The π population of O6 in cyclopentadienone from energy bounds alone

Cyclopentadienone, C₅H₄O, is the planar ring C(O)–CH–CH–CH–CH, numbered 1 to 5 in that order, with O6 on C1. The ring atoms lie on a circle in the yz plane, with z pointing from its centre to C1 and numbers increasing from +z towards +y, and outside bonds are radial. Its bonds, and their symmetric copies, are C1–C2 = 1.51, C2–C3 = 1.35, C3–C4 = 1.49, C1–O6 = 1.21 and C–H = 1.09 Å. Ĥ is the Coulomb Hamiltonian of 6 π electrons (36 more are frozen) in 6 orbitals: π₁² π₂² π₃² of Hartree–Fock (RHF) in cc-pVDZ, and the 3 virtual π combinations closest to the STO-3G space. Its rounded integrals define a finite-basis problem, not the continuum one. Energies are in mEh, with totals counted from E(RHF) = −266.500 Eh. The Fock levels are π₁ −562 (37% on O6), π₂ −447 (28% on O6), π₃ −338 (33% each on C2 and C5), π₄ 112 (20% each on C1 and O6), π₅ 342 (33% each on C3 and C4) and π₆ 367 (43% on C1). Percentages are uncertified weights of orbitals on atoms and, below, of vectors in excitations i → a of the RHF determinant (only the largest are listed).

ψ is the lowest of 95 ¹A₁ states (in C₂v), and A is the π population of O6, the number of electrons in its atomic orbital. Operators are projected on these states. Atomic orbitals are the valence STO-3G functions, projected on the active orbitals and Löwdin-orthogonalized. Enclose ⟨A⟩ in ψ from the concavity of the lowest energy of Ĥ + λA, using a sharp floor under the second level and these trial states, found anew at each λ in fixed orbitals: Ritz vectors in the Hartree–Fock determinant's Krylov spaces. Bounds are rounded outwards. Widths are taken from the printed bounds; other table entries, intermediate steps and diagnostics use unrounded values.

As exceptions, the worked example's bounds on ⟨A⟩, its δ, each λ* and ratios quoted in the text come from the printed numbers. The Ritz bound U is rounded up, and Temple's L down.

Shell by shell, RHF gives 2×0.3741 (π₁) + 2×0.2779 (π₂) ≈ 1.304. A's spectrum lies between A₋ = 0 and A₊ = 2. With ψ as a trial state, the lowest ¹A₁ level of Ĥ + λ(A − 1.3) obeys E₀(λ) ≤ E₀(0) + λ(⟨A⟩ − 1.3). So ⟨A⟩ is enclosed by a Ritz bound U ≥ E₀(0) and Temple's L = E − σ²/(β − E) ≤ E₀(±λ), where E and σ are a trial state's mean energy and spread. β is the second level (at λ = 0, 28% π₃² → π₄²) rounded down, and is proved by an untimed Cholesky factorization after lifting the lowest state. λ is in mEh.

Krylov 4 (4 functions) has U = −82.07. At λ = 50, L = −86.674 − 25.629²/(232 + 86.674) ≈ −88.74, so ⟨A⟩ ≥ 1.3 + (−88.74 + 82.07)/50 ≈ 1.16. At λ = −50, L = −80.479 − 24.946²/(234 + 80.479) ≈ −82.46, so ⟨A⟩ ≤ 1.3 + (−82.07 + 82.46)/50 ≈ 1.31.
λ | E | σ | β | L | ⟨A⟩
−200 | −94.23 | 32.8 | 208 | −97.79 | ≤ 1.38
−100 | −81.96 | 25.9 | 229 | −84.13 | ≤ 1.33
−50 | −80.48 | 24.9 | 234 | −82.46 | ≤ 1.31
−20 | −81.07 | 25.0 | 235 | −83.05 | ≤ 1.35
−10 | −81.51 | 25.0 | 235 | −83.50 | ≤ 1.45
0 | −82.08 | 25.1 | 235 | −84.07 | –
10 | −82.76 | 25.2 | 235 | −84.76 | ≥ 1.03
20 | −83.56 | 25.3 | 234 | −85.58 | ≥ 1.12
50 | −86.67 | 25.6 | 232 | −88.74 | ≥ 1.16
100 | −94.16 | 26.2 | 226 | −96.31 | ≥ 1.15
200 | −117.30 | 28.3 | 205 | −119.80 | ≥ 1.11

Summed over excited states, the uncertified curvature −E₀″(0) is χ = 2×0.261²/394 (26% π₁ → π₄) + 2×0.189²/424 (41% π₂ → π₄) + 2×0.168²/477 (57% π₃ → π₅) + 2×0.312²/549 (41% π₁ → π₄) + … ≈ 0.00121. If the uncertainty δ = U − L(0) = 2.00 and χ stayed constant, ±λ would give a width of 2δ/λ + χλ, which is least, 0.14, at λ* = √(4.00/0.00121) ≈ 57. Of the actual 0.15, rounding aside, about 43% comes from curvature, 39% from the errors of L and the rest from the error of U. Upper bounds E cannot replace L: doing so at λ = ±0.5 would claim [1.23740, 1.23800], and miss the true 1.23722.

For each trial space, trying round λ in a range set by λ*, the excitation gap and A's spread, and with the width in units of 0.0667, the distance from RHF's 1.3039 to the uncertified true 1.2372:
trial | dimension | ms each | δ | λ* | best λ tried | lower | upper | width
RHF | 1 | <0.1 | 270 | 670 | ±200 | A₋ | A₊ | 30
Krylov 2 | 2 | 0.1 | 34 | 240 | ±200 | 0.87 | 1.58 | 11
Krylov 4 | 4 | 0.2 | 2.0 | 57 | ±50 | 1.16 | 1.31 | 2.2
Krylov 6 | 6 | 0.3 | 0.13 | 15 | ±20 | 1.218 | 1.256 | 0.57
Krylov 8 | 8 | 0.3 | 0.0098 | 4.0 | ±5 | 1.2322 | 1.2423 | 0.15
Krylov 12 | 12 | 0.4 | 3.8×10⁻⁵ | 0.25 | ±0.2 | 1.23690 | 1.23753 | 0.0094

From Krylov 4 to Krylov 12, δ shrinks 53000-fold and the width 240-fold. The RHF value, 1.303931, is first excluded by Krylov 6, and Krylov 12 proves that correlation in this space lowers ⟨A⟩ by 0.06640 to 0.06704. Of the uncertified shift, −0.0667, changes of occupation (chiefly π₁ −0.056, π₂ −0.076, π₃ −0.088, π₄ +0.114 and π₅ +0.056) supply −0.0118. The other −0.0549 is off-diagonal, A_pq times the density matrix, with its largest terms from π₁–π₄ (2×0.274×(−0.0267) ≈ −0.015), π₂–π₄ (2×0.236×(−0.0261) ≈ −0.012) and π₂–π₆ (2×0.202×(−0.0269) ≈ −0.011).